Bounds on BLiH⁷⁺ (line with spacings R and 2R, R = 0.8 bohr) carried over from other molecules

Two electrons move in the continuum around fixed nuclei: Li, B and H lie on a line in that order, with spacings R and 2R, where R = 0.8. In atomic units Ĥ = h₁ + h₂ + 1/r₁₂, with h = −∇²/2 − 3/r_Li − 5/r_B − 1/r_H. Energies omit the nuclear repulsion, 15/0.8 + 5/1.6 + 3/2.4 = 23.125. The point group is C∞v, of whose rotations about the z axis only multiples of 45° are used to sort the states. How well do certified results for other charges and sizes bound the energy E of its lowest singlet and triplet, with no new integral?

Bounds are rounded outwards (lower ones down, upper ones up), with L/κ and its weighted sum rounded down. Percentages come from the printed numbers.

Let another molecule have the certified lower bound L, and fit on some of these centres when enlarged κ times. Scaling gives κT − ΣZ/r + 1/r₁₂ ≥ L/κ with its charges Z, where T is the kinetic energy. From a library of solved molecules of comparable charge and size, a linear program picks some, with weights w that use no more repulsion than Ĥ has (Σw ≤ 1), and leave a share t = 1 − Σwκ ≥ 0 of T. If charges totalling z are still missing, they and tT are bounded like a hydrogenic atom, which costs z²/t for singlets and 5z²/(8t) for triplets. Then E is at least Σ wL/κ less that cost. Each row names a molecule, its charges and the centres that it is put on, and κ is the first two centres' distance here over that in the molecule (rounded up if irrational).

singlets of diatomics | L | κ | Z at Li | Z at B | Z at H | L/κ | w
LiHe³⁺ (3, 2) on B, Li | −10.109 | 0.8/1.5 = 8/15 | 2 | 3 | 0 | −18.955 | 3/7
Be₂⁶⁺ (4, 4) on Li, B | −23.854 | 0.8/1 = 0.8 | 4 | 4 | 0 | −29.818 | 3/28
CB⁹⁺ (6, 5) on B, Li | −51.191 | 0.8/0.6 = 4/3 | 5 | 6 | 0 | −38.394 | 3/14
OC¹²⁺ (8, 6) on B, Li | −84.816 | 0.8/0.5 = 1.6 | 6 | 8 | 0 | −53.010 | 3/28
ON¹³⁺ (8, 7) on B, H | −73.250 | 1.6/1 = 1.6 | 0 | 8 | 7 | −45.782 | 1/7
weighted sum |  | 1 | 3 | 5 | 1 | −31.7656 | 1

No charge is missing, so E ≥ −31.7656.

singlets of up to three centres | L | κ | Z at Li | Z at B | Z at H | L/κ | w
BeHe₂⁶⁺ (2, 4, 2) on Li, B, H | −19.751 | 0.8/1 = 0.8 | 2 | 4 | 2 | −24.689 | 0.5
BLi⁶⁺ (5, 3) on B, Li | −29.883 | 0.8/0.8 = 1 | 3 | 5 | 0 | −29.883 | 1/3
OC¹²⁺ (8, 6) on B, Li | −84.816 | 0.8/0.5 = 1.6 | 6 | 8 | 0 | −53.010 | 1/6
weighted sum |  | 1 | 3 | 5 | 1 | −31.1405 | 1

No charge is missing, so E ≥ −31.1405. From above, the library's best singlet trial function for this shape, that of BeHeH⁵⁺ (2, 4, 1) on Li, B, H, with κ = 0.8, has T ≤ 13.426, 1/r₁₂ ≤ 2.146 and Σ1/r ≥ 2.178 at Li, 7.253 at B and 0.975 at H, so E ≤ 13.426/0.8² + (2.146 − 3·2.178 − 5·7.253 − 0.975)/0.8 ≤ −31.056.

triplets of diatomics | L | κ | Z at Li | Z at B | Z at H | L/κ | w
LiHe³⁺ (3, 2) on B, Li | −9.062 | 0.8/1.5 = 8/15 | 2 | 3 | 0 | −16.992 | 5/36
Li₂⁴⁺ (3, 3) on Li, B | −12.860 | 0.8/1.25 = 0.64 | 3 | 3 | 0 | −20.094 | 5/12
CB⁹⁺ (6, 5) on B, Li | −46.157 | 0.8/0.6 = 4/3 | 5 | 6 | 0 | −34.618 | 7/36
OC¹²⁺ (8, 6) on B, Li | −74.797 | 0.8/0.5 = 1.6 | 6 | 8 | 0 | −46.749 | 1/12
FC¹³⁺ (9, 6) on B, H | −72.637 | 1.6/1 = 1.6 | 0 | 9 | 6 | −45.399 | 1/6
weighted sum |  | 1 | 3 | 5 | 1 | −28.9261 | 1

No charge is missing, so E ≥ −28.9261.

triplets of up to three centres | L | κ | Z at Li | Z at B | Z at H | L/κ | w
LiHeH⁴⁺ (2, 3, 1) on Li, B, H | −10.102 | 0.8/1.25 = 0.64 | 2 | 3 | 1 | −15.785 | 5/24
BeHe₂⁶⁺ (2, 4, 2) on Li, B, H | −16.158 | 0.8/1 = 0.8 | 2 | 4 | 2 | −20.198 | 1/3
BeLiH⁶⁺ (3, 4, 1) on Li, B, H | −19.039 | 0.8/1 = 0.8 | 3 | 4 | 1 | −23.799 | 0.125
NBe⁹⁺ (7, 4) on B, Li | −48.038 | 0.8/0.6 = 4/3 | 4 | 7 | 0 | −36.029 | 0.125
OB¹¹⁺ (8, 5) on B, Li | −66.849 | 0.8/0.5 = 1.6 | 5 | 8 | 0 | −41.781 | 5/24
weighted sum |  | 1 | 3 | 5 | 1 | −26.2041 | 1

No charge is missing, so E ≥ −26.2041. From above, the library's best triplet trial function for this shape, that of LiHeH⁴⁺ (2, 3, 1) on Li, B, H, with κ = 0.64, has T ≤ 7.422, 1/r₁₂ ≤ 0.761 and Σ1/r ≥ 2.971 at Li, 3.888 at B and 0.675 at H, so E ≤ 7.422/0.64² + (0.761 − 3·2.971 − 5·3.888 − 0.675)/0.64 ≤ −26.047.

Solving this system directly shows the losses. In brackets is each bound's distance from the direct upper bound, relative to the ionization energy (the ion's ground energy, from a separate trial function, less this level's upper bound: −16.983 + 31.089 = 14.106 for ¹Σ⁺, −16.983 + 26.125 = 9.142 for ³Σ⁺):

spin | direct enclosure | direct, without electron repulsion | carried lower bounds | carried upper bound
singlet | [−31.0891477, −31.0891308] | −33.976 (20%) | −31.7656 (4.8%), −31.1405 (0.36%) | −31.056 (0.23%)
triplet | [−26.1255486, −26.1254770] | −27.381 (14%) | −28.9261 (31%), −26.2041 (0.86%) | −26.047 (0.86%)

The carried bounds alone put the triplet at least 4.8519 above the singlet.